Raising a lower bound one three-body moment at a time: one Si–H σ bond and one Si–O σ bond of the molecule C[SiH2]OF with its Si–O bond stretched to 2.80 Å

The molecule CH₅FOSi (SMILES C[SiH2]OF), with its Si–O bond stretched from 1.66 to 2.80 Å. Bond lengths in Å: Si–H8 1.46. We keep 4 electrons in 4 atom-centred combinations of RHF/6-31G orbitals, and freeze the other 38. They are 1 = sp(Si→H8), 2 = s(H8), 3 = p(Si→O), 4 = sp(O→Si).

Let a_p and b_p remove an up and a down electron from orbital p, and E_pq = a_p†a_q + b_p†b_q. Then H = Σ h_pq E_pq + ½ Σ (pq|rs) (E_pq E_rs − δ_qr E_ps) is defined by these rounded integrals, with h_pq = h_qp and (pq|rs) = (qp|rs) = (rs|pq). Any others are set to zero. That can drop small repulsion integrals, apart from their mean field, which we add to h. With that and the rounding, this H is only a model of the active space. Energies are in millihartree.
h11 = −1205, h22 = −1308, h33 = −1138, h44 = −1509, h12 = −332, h13 = −89, h14 = −2, h23 = 18, h24 = 4, h34 = −83
(11|11) = 482, (11|22) = 392, (11|33) = 372, (11|44) = 194, (22|22) = 807, (22|33) = 276, (22|44) = 157, (33|33) = 385, (33|44) = 244, (44|44) = 804
(12|12) = 12, (13|13) = 47, (23|23) = 3, (34|34) = 5
(11|12) = 21, (11|13) = 10, (11|23) = −4, (11|34) = −6, (22|12) = 13, (22|23) = −12, (22|24) = −5, (22|34) = −5, (33|13) = 16, (33|23) = 2, (33|34) = 3, (44|12) = −4, (44|13) = 19, (44|14) = −5, (44|23) = 5
(12|23) = −2, (13|14) = −4, (13|23) = 2, (13|34) = 5

E₀ is the lowest energy of this finite-basis H for N↑ = 2 up and N↓ = 2 down electrons. Write u_p = a_p†a_p and d_p = b_p†b_p for the occupations. ⟨H⟩ is linear in the moments, the expectation values of normal-ordered products, which make up the reduced density matrices (RDMs). As H is real, we can take the state to be real, so that a product and its adjoint have the same moment. We also average every state over exchanging up and down, so that ⟨d1⟩ = ⟨u1⟩ and so on. Minimizing ⟨H⟩ over all values of the moments that meet a chosen set of necessary conditions is a semidefinite program, and gives a lower bound (the variational 2-RDM method, or bootstrap).

The N-representability conditions that we impose are:
- Sum rules: ⟨(N↑ − 2)X⟩ = ⟨(N↓ − 2)X⟩ = 0, where X is 1, a_p†a_q or b_p†b_q.
- Products of occupations have the moments of some probability distribution over determinants. Any other moment has the box bounds ±0.5.
- The square O†O has ⟨O†O⟩ ≥ 0 for every real combination O of the operators in a chosen basis, so that their moment matrix ⟨A†B⟩ is positive semidefinite. It has a block for each way of changing N↑ and N↓, up to exchanging them: a†a (with b†b and 1), a†b, aa, ba, a†a†, a†b†, a and a†. Complete blocks give the P (pair), Q (hole pair) and G (particle–hole) conditions.

This H is small enough to diagonalize, so we do that first. To make a trial state, we take the main kets of the exact lowest state, and optimize and round their amplitudes. This trial state, which we don't normalize, gives an upper bound. In its kets, pq creates the singlet pair a_p†b_q† + a_q†b_p†, and pp creates a_p†b_p†.
ψ = 100|12 44⟩ + 85|22 44⟩ + 80|11 44⟩ + 54|12 34⟩ + 47|22 34⟩ + 41|11 34⟩ + 9|12 33⟩ + 8|22 33⟩ − 7|11 24⟩ + 7|11 33⟩ + 6|14 22⟩ + 6|23 44⟩ − 4|33 44⟩ + 3|13 44⟩ + 2|13 24⟩ − 2|24 33⟩
Its energy is U ≈ −4253.960, and its correlation energy, counted from the determinant of its most occupied natural orbitals, is 26. The orbitals hold 0.96, 1.04, 0.37 and 1.63 electrons. By the gap we mean U minus the lower bound, and by a gain or loss a rise or fall of the lower bound.

Let T be a product that moves one or two electrons, and let Π project on a pattern of occupations of some spin orbitals that T leaves alone, its spectators. The Cauchy–Schwarz inequality gives |⟨ΠT⟩| ≤ √(⟨ΠT†T⟩⟨ΠTT†⟩), which is the condition from a 2×2 moment matrix. For T = a1†a2, say, T†T = u2(1 − u1) and TT† = u1(1 − u2). So the right side has the probabilities of the determinants that ΠT acts on and leads to, and our distribution gives both. With one spectator for a T that moves two electrons, or two for a T that moves one, the left sides for all the patterns share a single new three-body moment z: the average of T times the spectators' occupations. Each confines z to an interval, and if the intervals don't meet, the minimizer is ruled out.

We start with these operators in the basis:
Complete blocks: aa, ba, a†a†, a†b†
The bound is then −4262.06.

At each step we add one three-body moment with its inequalities. A candidate's conflict is the highest lower end of its intervals minus the lowest upper end, which is never positive in a true state. We work it out for every new moment whose patterns can all occur. Where it is positive, we shortlist the moments with the largest conflicts, the best by a cheap score that uses ψ, and a few at random. We try each candidate by solving again, and keep the best. Those that we show or work through are picked afterwards: the winner, and a random sample of the others. Choices are made before rounding, and ties or very near ties are broken arbitrarily. Gains, losses and computed bounds follow from the rounded gaps, so a very small gain or loss shows as zero. Moments, matrix entries, weights and other diagnostics are each rounded from unrounded values, so they can disagree in the last digits, or show as zero when small. Numbers are computed in floating point unless they are called proved. Proved bounds are rounded outwards, and the windows between them come from the printed numbers, as do percentages. By the minimizer we mean the optimal moments, taken near their analytic centre if they aren't unique.

Step 1. The gap is 8.10. We try 17 candidates, and show 7.
The off-diagonal moments that lower the minimizer's energy most, relative to ψ, are ⟨a3†a4⟩ = 0.376 (0.367 in ψ; coefficient −332 in ⟨H⟩, counting every term with this moment), ⟨a1†a3⟩ = 0.036 (0.029 in ψ; coefficient −356 in ⟨H⟩), ⟨u2a3†a4⟩ = 0.220 (0.189 in ψ; coefficient −20 in ⟨H⟩) and ⟨d2a3†a4⟩ = 0.217 (0.192 in ψ; coefficient −20 in ⟨H⟩).
The minimizer's likeliest determinants, leaving out mirror images, have these probabilities (and in ψ): u1u4d2d4 0.22 (0.19), u1u4d1d4 0.13 (0.12), u2u3d2d4 0.077 (0.042), u1u4d2d3 0.050 (0.051), u2u4d2d4 0.048 (0.14), u1u3d2d4 0.046 (0.055), u1u3d1d4 0.013 (0.032).
(a) Take T = a3†a4 and z = ⟨u2d3T⟩. The minimizer has ⟨T⟩ = 0.376 (0.367 in ψ; coefficient −332 in ⟨H⟩), ⟨u2T⟩ = 0.220 (0.189 in ψ; coefficient −20 in ⟨H⟩) and ⟨d3T⟩ = 0.032 (0.0306 in ψ; coefficient 12 in ⟨H⟩).
For u2 = 1 and d3 = 1, |z| ≤ √(0.12 × 0) = 0.000.
For u2 = 1 and d3 = 0, |⟨u2T⟩ − z| ≤ √(0.263 × 0.1270) = 0.183, so 0.037 ≤ z ≤ 0.403.
For u2 = 0 and d3 = 1, |⟨d3T⟩ − z| ≤ √(0.063 × 0) = 0.000, so 0.032 ≤ z ≤ 0.032.
For u2 = 0 and d3 = 0, |⟨T⟩ − ⟨u2T⟩ − ⟨d3T⟩ + z| ≤ √(0.352 × 0.0590) = 0.144, so −0.268 ≤ z ≤ 0.020.
The conflict is 0.037, and adding z gains 3.03.
(b) Take T = a2†b3†b2a3 and z = ⟨u1T⟩. The minimizer has ⟨T⟩ = 0.0135 (0.005 in ψ; coefficient 6 in ⟨H⟩).
For u1 = 1, |z| ≤ √(0.046 × 0) = 0.0000.
For u1 = 0, |⟨T⟩ − z| ≤ √(0 × 0.046) = 0.0000, so 0.0135 ≤ z ≤ 0.0135.
The conflict is 0.0135, and adding z gains 0.16.
Other candidates:
T | spectators | conflict | gain
a1†a2 | u3, d1 | 0.021 | 3.12
a1†a2 | u3, d2 | 0.021 | 3.31
a3†a4 | d1, d4 | 0.037 | 3.66
a3†a4 | d2, d4 | 0.037 | 3.65
a3†b3†b4a4 | u1 | 0.057 | 0.98
We keep T = a3†a4 with spectators d1 and d4.

Step 2. The gap is 4.44. We try 21 candidates, and show 8.
(a) Take T = a1†b3†b2a4 and z = ⟨u2T⟩. The minimizer has ⟨T⟩ = −0.043 (0.00 in ψ; coefficient 0 in ⟨H⟩).
For u2 = 1, |z| ≤ √(0.079 × 0) = 0.000.
For u2 = 0, |⟨T⟩ − z| ≤ √(0 × 0.00052) = 0.000, so −0.043 ≤ z ≤ −0.043.
The conflict is 0.043, and adding z gains 0.67.
(b) Take T = a1†b3†b2a4 and z = ⟨d4T⟩. The minimizer has ⟨T⟩ = −0.043 (0.00 in ψ; coefficient 0 in ⟨H⟩).
For d4 = 1, |z| ≤ √(0.079 × 0) = 0.000.
For d4 = 0, |⟨T⟩ − z| ≤ √(0 × 0.00052) = 0.000, so −0.043 ≤ z ≤ −0.043.
The conflict is 0.043, and adding z gains 0.65.
Other candidates:
T | spectators | conflict | gain
a1†a2 | u3, d2 | 0.012 | 1.01
a1†a2 | d2, d3 | 0.0085 | 0.76
a1†a2 | d2, d4 | 0.0085 | 0.62
a1†a3 | u2, d2 | 0.023 | 0.21
a1†b3†b2a2 | d4 | 0.0045 | 0.02
a1†b4†b2a3 | d3 | 0.041 | 0.68
We keep T = a1†a2 with spectators u3 and d2.

Step 3. The gap is 3.43. We try 21 candidates, and show 7.
Off the diagonal, the energy is lowered most by ⟨a1†b3†b1a3⟩ = −0.034 (−0.004 in ψ; coefficient 94 in ⟨H⟩), ⟨a1†a3⟩ = 0.033 (0.029 in ψ; coefficient −356 in ⟨H⟩), ⟨a3†a4⟩ = 0.3700 (0.3665 in ψ; coefficient −332 in ⟨H⟩) and ⟨a1†b1†b3a3⟩ = −0.011 (−0.005 in ψ; coefficient 94 in ⟨H⟩).
(a) Take T = a1†b3†b1a3 and z = ⟨u2T⟩. The minimizer has ⟨T⟩ = −0.034 (−0.004 in ψ; coefficient 94 in ⟨H⟩).
For u2 = 1, |z| ≤ √(0.054 × 0) = 0.000.
For u2 = 0, |⟨T⟩ − z| ≤ √(0 × 0.054) = 0.000, so −0.034 ≤ z ≤ −0.034.
The conflict is 0.034, and adding z gains 1.02.
(b) Take T = a2†b3†b2a3 and z = ⟨u4T⟩. The minimizer has ⟨T⟩ = 0.040 (0.00 in ψ; coefficient 6 in ⟨H⟩).
For u4 = 1, |z| ≤ √(0 × 0.056) = 0.000.
For u4 = 0, |⟨T⟩ − z| ≤ √(0.056 × 0) = 0.000, so 0.040 ≤ z ≤ 0.040.
The conflict is 0.040, and adding z gains 0.82.
Other candidates:
T | spectators | conflict | gain
a1†a2 | d1, d4 | 0.0055 | 0.43
a1†a3 | u4, d3 | 0.017 | 0.24
a1†a4 | u2, d2 | 0.0024 | 0.01
a1†b3†b2a4 | d1 | 0.044 | 0.66
a1†b4†b2a3 | d3 | 0.046 | 0.83
We keep T = a1†b3†b1a3 with spectator u2.

Step 4. The gap is 2.409. We try 18 candidates, and show 10.
The minimizer's likeliest determinants, leaving out mirror images, have these probabilities (and in ψ): u1u4d2d4 0.19 (0.19), u1u4d1d4 0.13 (0.12), u2u4d2d4 0.11 (0.14), u1u3d2d4 0.058 (0.055), u2u3d2d4 0.052 (0.042), u1u4d2d3 0.049 (0.051), u1u3d1d4 0.023 (0.032).
(a) Take T = a1†b1†b2a2 and z = ⟨u4T⟩. The minimizer has ⟨T⟩ = 0.19915 (0.2013 in ψ; coefficient 24 in ⟨H⟩).
For u4 = 1, |z| ≤ √(0.1652 × 0.1560) = 0.16053.
For u4 = 0, |⟨T⟩ − z| ≤ √(0.05552 × 0.02461) = 0.03696, so 0.16219 ≤ z ≤ 0.23611.
The conflict is 0.00166, and adding z gains 0.275.
(b) Take T = a1†b2†b3a4 and z = ⟨d1T⟩. The minimizer has ⟨T⟩ = 0.0102 (0.005 in ψ; coefficient 0 in ⟨H⟩).
For d1 = 1, |z| ≤ √(0.058 × 0) = 0.0000.
For d1 = 0, |⟨T⟩ − z| ≤ √(0.00102 × 0.0585) = 0.0077, so 0.0025 ≤ z ≤ 0.0179.
The conflict is 0.0025, and adding z gains 0.010.
Other candidates:
T | spectators | conflict | gain
a1†a2 | d1, d3 | 0.0043 | 0.137
a1†a2 | d2, d4 | 0.0041 | 0.160
a3†a4 | u1, d3 | 0.011 | 0.113
a3†a4 | u1, d4 | 0.012 | 0.122
a3†a4 | u2, d3 | 0.011 | 0.113
a3†a4 | u2, d4 | 0.012 | 0.122
a1†b2†b1a3 | u2 | 0.014 | 0.071
a2†b3†b4a3 | u1 | 0.013 | 0.055
We keep T = a1†b1†b2a2 with spectator u4.

Step 5. The gap is 2.134. We try 19 candidates, and show 9.
(a) Take T = a1†a3 and z = ⟨u2d3T⟩. The minimizer has ⟨T⟩ = 0.0423 (0.029 in ψ; coefficient −356 in ⟨H⟩), ⟨u2T⟩ = 0.0134 (0.0121 in ψ; coefficient 8 in ⟨H⟩) and ⟨d3T⟩ = 0.0055 (0.002 in ψ; coefficient 64 in ⟨H⟩).
For u2 = 1 and d3 = 1, |z| ≤ √(0.0036 × 0.00043) = 0.0012.
For u2 = 1 and d3 = 0, |⟨u2T⟩ − z| ≤ √(0.0969 × 0.00137) = 0.0115, so 0.0019 ≤ z ≤ 0.0249.
For u2 = 0 and d3 = 1, |⟨d3T⟩ − z| ≤ √(0.00174 × 0.0761) = 0.0115, so −0.0060 ≤ z ≤ 0.0170.
For u2 = 0 and d3 = 0, |⟨T⟩ − ⟨u2T⟩ − ⟨d3T⟩ + z| ≤ √(0.000425 × 0.315) = 0.0116, so −0.0350 ≤ z ≤ −0.0118.
The conflict is 0.0137, and adding z gains 0.426.
(b) Take T = a1†b2†b1a3 and z = ⟨u2T⟩. The minimizer has ⟨T⟩ = 0.0183 (0.012 in ψ; coefficient 0 in ⟨H⟩).
For u2 = 1, |z| ≤ √(0.049 × 0.000040) = 0.0014.
For u2 = 0, |⟨T⟩ − z| ≤ √(0 × 0.24) = 0.0000, so 0.0183 ≤ z ≤ 0.0183.
The conflict is 0.0169, and adding z gains 0.274.
Other candidates:
T | spectators | conflict | gain
a1†a2 | d1, d4 | 0.0046 | 0.041
a1†a3 | u2, d2 | 0.010 | 0.182
a1†a3 | u4, d3 | 0.014 | 0.426
a3†a4 | u1, d4 | 0.010 | 0.121
a3†a4 | u2, d3 | 0.010 | 0.114
a3†a4 | u2, d4 | 0.010 | 0.121
a2†b2†b3a3 | u1 | 0.00068 | 0.004
We keep T = a1†a3 with spectators u2 and d3.

Step 6. The gap is 1.708. We try 17 candidates, and show 8.
(a) Take T = a3†a4 and z = ⟨u1d4T⟩. The minimizer has ⟨T⟩ = 0.3687 (0.3665 in ψ; coefficient −332 in ⟨H⟩), ⟨u1T⟩ = 0.1685 (0.177 in ψ; coefficient −8 in ⟨H⟩) and ⟨d4T⟩ = 0.3369 (0.3361 in ψ; coefficient 0 in ⟨H⟩).
For u1 = 1 and d4 = 1, |z| ≤ √(0.3091 × 0.09003) = 0.1668.
For u1 = 1 and d4 = 0, |⟨u1T⟩ − z| ≤ √(0.0774 × 0.00219) = 0.0130, so 0.1555 ≤ z ≤ 0.1815.
For u1 = 0 and d4 = 1, |⟨d4T⟩ − z| ≤ √(0.3128 × 0.09379) = 0.1713, so 0.1656 ≤ z ≤ 0.5082.
For u1 = 0 and d4 = 0, |⟨T⟩ − ⟨u1T⟩ − ⟨d4T⟩ + z| ≤ √(0.1077 × 0.00330) = 0.0189, so 0.1178 ≤ z ≤ 0.1556.
The conflict is 0.0100, and adding z gains 0.107.
(b) Take T = a1†b3†b4a3 and z = ⟨u4T⟩. The minimizer has ⟨T⟩ = 0.00940 (0.0082 in ψ; coefficient 20 in ⟨H⟩).
For u4 = 1, |z| ≤ √(0.0007529 × 0.0757) = 0.00755.
For u4 = 0, |⟨T⟩ − z| ≤ √(0.093 × 0) = 0.00000, so 0.00940 ≤ z ≤ 0.00940.
The conflict is 0.00185, and adding z gains 0.008.
Other candidates:
T | spectators | conflict | gain
a1†a2 | d2, d3 | 0.0038 | 0.073
a1†a2 | d2, d4 | 0.0032 | 0.052
a1†a3 | u2, d1 | 0.0053 | 0.016
a1†a3 | u2, d2 | 0.0069 | 0.040
a2†a4 | u3, d2 | 0.012 | 0.079
a1†b4†b3a2 | u3 | 0.0043 | 0.015
We keep T = a3†a4 with spectators u1 and d4.

Step 7. The gap is 1.601. We try 15 candidates, and show 7.
The minimizer's likeliest determinants, leaving out mirror images, have these probabilities (and in ψ): u1u4d2d4 0.19 (0.19), u2u4d2d4 0.12 (0.14), u1u4d1d4 0.12 (0.12), u1u3d2d4 0.060 (0.055), u1u4d2d3 0.047 (0.051), u2u3d2d4 0.047 (0.042), u1u3d1d4 0.029 (0.032).
Take T = a2†a4 and z = ⟨u1d2T⟩. The minimizer has ⟨T⟩ = −0.0383 (−0.030 in ψ; coefficient 16 in ⟨H⟩), ⟨u1T⟩ = −0.0279 (−0.022 in ψ; coefficient 0 in ⟨H⟩) and ⟨d2T⟩ = −0.0203 (−0.0169 in ψ; coefficient −20 in ⟨H⟩).
For u1 = 1 and d2 = 1, |z| ≤ √(0.238 × 0.000068) = 0.0040.
For u1 = 1 and d2 = 0, |⟨u1T⟩ − z| ≤ √(0.1498 × 0.00195) = 0.0171, so −0.0450 ≤ z ≤ −0.0108.
For u1 = 0 and d2 = 1, |⟨d2T⟩ − z| ≤ √(0.00078 × 0.0505) = 0.0063, so −0.0266 ≤ z ≤ −0.0140.
For u1 = 0 and d2 = 0, |⟨T⟩ − ⟨u1T⟩ − ⟨d2T⟩ + z| ≤ √(0.00088 × 0.0477) = 0.0065, so −0.0164 ≤ z ≤ −0.0034.
The conflict is 0.0100, and adding z gains 0.080.
Other candidates:
T | spectators | conflict | gain
a1†a2 | d1, d3 | 0.0031 | 0.059
a1†a2 | d1, d4 | 0.0030 | 0.048
a1†a2 | d2, d3 | 0.0034 | 0.068
a1†a3 | u4, d1 | 0.0039 | 0.015
a1†b4†b2a2 | d1 | 0.0054 | 0.067
a1†b4†b2a2 | d3 | 0.0054 | 0.067
We keep T = a2†a4 with spectators u1 and d2.

Step 8. The gap is 1.521. We try 19 candidates, and show 10.
(a) Take T = a1†a3†a4a2 and z = ⟨d4T⟩. The minimizer has ⟨T⟩ = 0.1849 (0.178 in ψ; coefficient 0 in ⟨H⟩).
For d4 = 1, |z| ≤ √(0.3136 × 0.08866) = 0.1667.
For d4 = 0, |⟨T⟩ − z| ≤ √(0.1069 × 0.00218) = 0.0153, so 0.1696 ≤ z ≤ 0.2002.
The conflict is 0.0029, and adding z gains 0.002.
(b) Take T = a1†b2†b3a3 and z = ⟨u2T⟩. The minimizer has ⟨T⟩ = −0.0113 (−0.007 in ψ; coefficient 8 in ⟨H⟩).
For u2 = 1, |z| ≤ √(0.00030 × 0.00070) = 0.0005.
For u2 = 0, |⟨T⟩ − z| ≤ √(0.000350 × 0.186) = 0.0081, so −0.0194 ≤ z ≤ −0.0032.
The conflict is 0.0027, and adding z gains 0.004.
Other candidates:
T | spectators | conflict | gain
a1†a2 | d1, d3 | 0.0019 | 0.015
a1†a2 | d1, d4 | 0.0016 | 0.007
a1†a2 | d2, d3 | 0.0020 | 0.059
a2†a4 | u3, d4 | 0.0019 | 0.007
a1†a3†a4a2 | d3 | 0.0029 | 0.002
a1†b2†b4a4 | u3 | 0.00089 | 0.000
a2†b3†b4a4 | u1 | 0.0025 | 0.005
a1†b4†b2a2 | d3 | 0.0016 | 0.014
We keep T = a1†a2 with spectators d2 and d3.

Step 9. The gap is 1.462. We try 15 candidates, and show 7.
(a) Take T = a1†b1†b4a3 and z = ⟨u2T⟩. The minimizer has ⟨T⟩ = 0.00590 (0.0039 in ψ; coefficient −16 in ⟨H⟩).
For u2 = 1, |z| ≤ √(0.044 × 0.000000000011) = 0.00000.
For u2 = 0, |⟨T⟩ − z| ≤ √(0.000650 × 0.02686) = 0.00418, so 0.00172 ≤ z ≤ 0.01008.
The conflict is 0.00172, and adding z gains 0.005.
(b) Take T = a1†b2†b3a3 and z = ⟨u2T⟩. The minimizer has ⟨T⟩ = −0.0117 (−0.007 in ψ; coefficient 8 in ⟨H⟩).
For u2 = 1, |z| ≤ √(0.00048 × 0.00061) = 0.0005.
For u2 = 0, |⟨T⟩ − z| ≤ √(0.000115 × 0.184) = 0.0046, so −0.0163 ≤ z ≤ −0.0071.
The conflict is 0.0066, and adding z gains 0.028.
Other candidates:
T | spectators | conflict | gain
a1†a3 | u4, d4 | 0.00084 | 0.002
a1†a3†a4a2 | d4 | 0.0084 | 0.020
a2†b2†b3a3 | u1 | 0.0058 | 0.032
a1†b3†b4a3 | u2 | 0.0023 | 0.016
a1†b4†b3a2 | u3 | 0.00078 | 0.001
We keep T = a2†b2†b3a3 with spectator u1.

Step 10. The gap is 1.430. We try 14 candidates, and show 7.
The minimizer's likeliest determinants, leaving out mirror images, have these probabilities (and in ψ): u1u4d2d4 0.18 (0.19), u2u4d2d4 0.13 (0.14), u1u4d1d4 0.13 (0.12), u1u3d2d4 0.057 (0.055), u1u4d2d3 0.055 (0.051), u2u3d2d4 0.044 (0.042), u1u3d1d4 0.026 (0.032).
(a) Take T = a2†a4 and z = ⟨u1d4T⟩. The minimizer has ⟨T⟩ = −0.03830 (−0.030 in ψ; coefficient 16 in ⟨H⟩), ⟨u1T⟩ = −0.02784 (−0.022 in ψ; coefficient 0 in ⟨H⟩) and ⟨d4T⟩ = −0.03560 (−0.030 in ψ; coefficient 0 in ⟨H⟩).
For u1 = 1 and d4 = 1, |z| ≤ √(0.3109 × 0.002188) = 0.02608.
For u1 = 1 and d4 = 0, |⟨u1T⟩ − z| ≤ √(0.082 × 0.000000000005) = 0.00000, so −0.02784 ≤ z ≤ −0.02784.
For u1 = 0 and d4 = 1, |⟨d4T⟩ − z| ≤ √(0.001478 × 0.09946) = 0.01212, so −0.04772 ≤ z ≤ −0.02348.
For u1 = 0 and d4 = 0, |⟨T⟩ − ⟨u1T⟩ − ⟨d4T⟩ + z| ≤ √(0.000494 × 0.00349) = 0.00131, so −0.02645 ≤ z ≤ −0.02383.
The conflict is 0.00176, and adding z gains 0.010.
(b) Take T = a2†b3†b4a4 and z = ⟨u3T⟩. The minimizer has ⟨T⟩ = −0.0053 (−0.001 in ψ; coefficient 0 in ⟨H⟩).
For u3 = 1, |z| ≤ √(0.00087 × 0.0035) = 0.0017.
For u3 = 0, |⟨T⟩ − z| ≤ √(0.31 × 0) = 0.0000, so −0.0053 ≤ z ≤ −0.0053.
The conflict is 0.0036, and adding z gains 0.016.
Other candidates:
T | spectators | conflict | gain
a2†a4 | u3, d4 | 0.0018 | 0.010
a1†a3†a4a2 | d1 | 0.0015 | 0.003
a1†b2†b1a3 | u2 | 0.0034 | 0.033
a2†b3†b4a4 | u1 | 0.0036 | 0.016
a1†b4†b3a3 | u2 | 0.0026 | 0.024
We keep T = a1†b2†b1a3 with spectator u2.

With 10 three-body moments, the bound is −4255.357 and the gap is 1.397. We stop here to keep the program small. This is what each of the earlier moments is now worth:
T | spectators | gain when added | loss if removed now
a3†a4 | d1, d4 | 3.66 | 0.086
a1†a2 | u3, d2 | 1.01 | 0.005
a1†b3†b1a3 | u2 | 1.02 | 0.774
a1†b1†b2a2 | u4 | 0.275 | 0.115
a1†a3 | u2, d3 | 0.426 | 0.047
a3†a4 | u1, d4 | 0.107 | 0.086
a2†a4 | u1, d2 | 0.080 | 0.065
a1†a2 | d2, d3 | 0.059 | 0.082
a2†b2†b3a3 | u1 | 0.032 | 0.064
Adding all the 230 other such moments whose patterns can all occur would leave a gap of 1.212.
For comparison, complete P, Q and G conditions with our distribution over determinants but none of these inequalities would leave a gap of 0.924. Adding the T1 and T2 conditions as well, ⟨O†O + OO†⟩ ≥ 0 for every cubic O, would leave 0.223.

The sum-of-squares certificate for the conditions that we chose, rounded to rational numbers and verified in exact arithmetic, proves E₀ ≥ −4255.358.

With the trial state, we have proved −4255.358 ≤ E₀ ≤ −4253.960, a window of 1.398, or 5.4% of ψ's correlation energy. Our earlier diagonalization gave E₀ ≈ −4254.184, so the lower bound is off by 1.174 and the upper by 0.224.